Sums of squares for a spin-½ chain with YXY, XZ, ZX and Z terms

Each site n ∈ ℤ has a spin ½, with Pauli matrices Xₙ, Yₙ, Zₙ, and

H = Σₙ [−YₙXₙ₊₁Yₙ₊₂ + 0.25 (XₙZₙ₊₁ + ZₙXₙ₊₁) + Zₙ].

Bound the ground-state energy per site, e, by writing H as a constant plus squares.

Bounds are rounded outwards (lower ones down, upper ones up), but values after ≈ are rounded to the nearest. Gaps come from the printed numbers.

Term by term, e ≥ −2.5. Anticommuting terms do better, with a term shared among its translates where that helps: (−Y₁X₂Y₃ + 0.25Z₁X₂ + Z₂)² = 2.0625 and (0.125X₁Z₂ + 0.125X₂Z₃)² = 0.03125, so e ≥ −√2.0625 − √0.03125 ≥ −1.613.

A square A†A has a nonnegative mean, and a Pauli string's lies in [−1, 1]. Write ≃ for equality once summed over translates.
A = X₃ + Z₄ − 4iY₁Z₂ − 4iX₂Y₃ − 5Y₂Y₃ − iY₁X₃ has A†A = 60 + 40Z₂ + 8X₂Z₃ + 8Z₂X₃ + 2X₃Z₄ − 40Y₁X₂Y₃ + 10Y₁Y₂Z₃ − 10Y₂Y₃Z₄ ≃ 60 + 40Z₁ + 10X₁Z₂ + 8Z₁X₂ − 40Y₁X₂Y₃.
The summand of H is then ≃ 0.025 A†A − 1.5 + 0.05 Z₁X₂, so e ≥ −1.5 − 0.05 = −1.55.

A better choice:
B = 3 + 2Z₂ + Z₁X₂ − 2Y₂X₃Y₄ has B†B = 18 + 12Z₂ + 6Z₁X₂ − 12Y₂X₃Y₄ ≃ 18 + 12Z₁ + 6Z₁X₂ − 12Y₁X₂Y₃.
C = 3 + 2Z₂ + X₂Z₃ − 2Y₁X₂Y₃ has C†C = 18 + 12Z₂ + 6X₂Z₃ − 12Y₁X₂Y₃ ≃ 18 + 12Z₁ + 6X₁Z₂ − 12Y₁X₂Y₃.
The summand of H is then ≃ (1/24) B†B + (1/24) C†C − 3/2, so e ≥ −3/2 ≈ −1.5000.

Matrix-product states of bond dimension χ give e ≤ −1.179 (χ = 2), −1.270 (χ = 4) and −1.271 (χ = 8 to 32). From its unrounded means, the best has ⟨B†B⟩ = 2.74 and ⟨C†C⟩ = 2.74. With their weights these contribute 0.114 + 0.114 = 0.228, which up to rounding is its excess over −3/2. The best product state found has −1.101, which puts the correlation energy at about 0.170. Gaps to −1.271 below are fractions of that.

A semidefinite program finds the best squares built from all strings, of limited length, in a window of sites, with leftover terms of H bounded by their size:

most factors | most sites spanned | window | strings | e ≥ | gap | time
1 | 1 | 4 | 13 | −2.110 | 494% | 0.01 s
1 | 1 | 12 | 37 | −2.110 | 494% | 0.03 s
2 | 2 | 4 | 40 | −1.355 | 49% | 0.03 s
2 | 2 | 10 | 112 | −1.310 | 23% | 0.3 s
2 | 3 | 6 | 100 | −1.310 | 23% | 0.2 s
3 | 3 | 4 | 112 | −1.339 | 40% | 0.1 s
3 | 3 | 6 | 208 | −1.304 | 19% | 3 s
2 | 3 | 10 | 184 | −1.293 | 13% | 2 s

So −1.293 ≤ e ≤ −1.271. The lower bound comes from the row (2, 3, 10), by a separate certificate that is not printed. The row (2, 2, 10) falls from −1.310 to −1.343 when the squares may not use Yₙ anywhere, −1.342 without YₙYₙ₊₁, −1.341 without XₙXₙ₊₁, −1.331 without Xₙ, −1.328 without YₙXₙ₊₁, −1.328 without XₙYₙ₊₁, −1.319 without YₙZₙ₊₁ and −1.319 without ZₙYₙ₊₁. Other strings, which it uses no more than these, were not tested.

uncertified mean | best row's optimum | trial state
YₙXₙ₊₁Yₙ₊₂ | 0.504 | 0.394
XₙZₙ₊₁ | −0.254 | −0.274
ZₙXₙ₊₁ | −0.254 | −0.274
Zₙ | −0.662 | −0.741